Particular solutions in a convex pentagon

The vertices are A(0, 0), B(2, 0), C(4, 1), D(4, 2) and E(0, 1), anticlockwise. Enclose the lowest eigenvalues of the continuum −∇² with hard walls.

Bounds are rounded outwards (lower ones down, upper ones up), and the relative error ε is rounded up.

In polar coordinates about a corner, with θ = 0 on the next side and continuous across the polygon, write [ν] = J_ν(2.52r) sin νθ. If ν is a multiple of 180°/angle, this vanishes on both adjacent sides. The sum u of the terms below solves −∇²u = 2.52²u exactly, and is fitted to be small on the walls. Every fit starts from an accurate finite-element estimate of the level.

corner | angle | terms | r, θ at (2, 0.8) | value there
A | 90° | −0.08[2] + 0.24[4] | 2.154, 21.8° | 0.1008
B | 153.43° | 1.47[1.173] − 0.1[2.346] + 0.53[3.519] + 0.16[4.693] − 0.1[5.866] | 0.8000, 63.4° | 0.7514
C | 116.57° | 0.2[1.544] + 0.13[3.088] − 0.46[4.633] | 2.010, 95.7° | −0.2088
D | 75.96° | 0.36[2.370] + 1.02[4.739] | 2.332, 16.9° | 0.3573
E | 104.04° | 0.37[1.730] − 0.06[3.460] − 0.01[5.190] | 2.010, 84.3° | 0.0008

side | u at its midpoint, corner by corner | proved bound on its size along the side
AB | −0.0085 − 0.1350 + 0.1389 = −0.0046 | 0.0088
BC | 0.0021 + 0.0306 − 0.0389 = −0.0062 | 0.0091
CD | −0.0261 + 0.0098 + 0.0170 = 0.0007 | 0.0051
DE | 0.0626 − 0.0055 − 0.0515 = 0.0056 | 0.014
EA | −0.0291 + 0.1323 − 0.0985 = 0.0047 | 0.014

On the disc of radius 0.65 about (2, 0.8), the angular mean of u is 1.002 J₀(2.52r), whose square integrates to 1.002²π×0.65²(J₀² + J₁²), with J₀ = 0.434 and J₁ = 0.573 at the rim. So ‖u‖ ≥ 0.829. Then ε = (wall maximum)√area/‖u‖ ≤ 0.014√5/0.829 ≤ 0.038, and Moler–Payne puts a level between 2.52²/(1 ± ε), in [6.11, 6.61]. It is λ₁, since finite elements prove λ₂ ≥ 9.04. Longer sums, with the wavenumber refitted, give:

terms | relative error ε | lower | upper | time
16 | 0.036 | 6.13 | 6.60 | 0.1 s
24 | 0.0012 | 6.353 | 6.369 | 0.2 s
32 | 7.4×10⁻⁵ | 6.36017 | 6.36112 | 0.2 s
40 | 1.3×10⁻⁵ | 6.36056 | 6.36073 | 0.2 s
48 | 1.3×10⁻⁶ | 6.360636 | 6.360654 | 0.3 s

With one corner left out and all 32 terms placed at the others, ε is 0.057 without B (ν = 1.173), 0.0046 without C (ν = 1.544), 0.0041 without E (ν = 1.730), 0.00057 without D (ν = 2.370) and 0.00013 without A (ν = 2).

Higher levels are enclosed in the same way, and numbered by finite-element bounds on their neighbours.

level | the one before ≤ | the next ≥ | ε, 48 terms | enclosure
2 | 6.37 | 12.0 | 2.9×10⁻⁶ | 9.132968 to 9.133022
3 | 9.14 | 16.0 | 5.9×10⁻⁶ | 12.22105 to 12.22120
4 | 12.3 | 21.0 | 7.9×10⁻⁶ | 16.34929 to 16.34956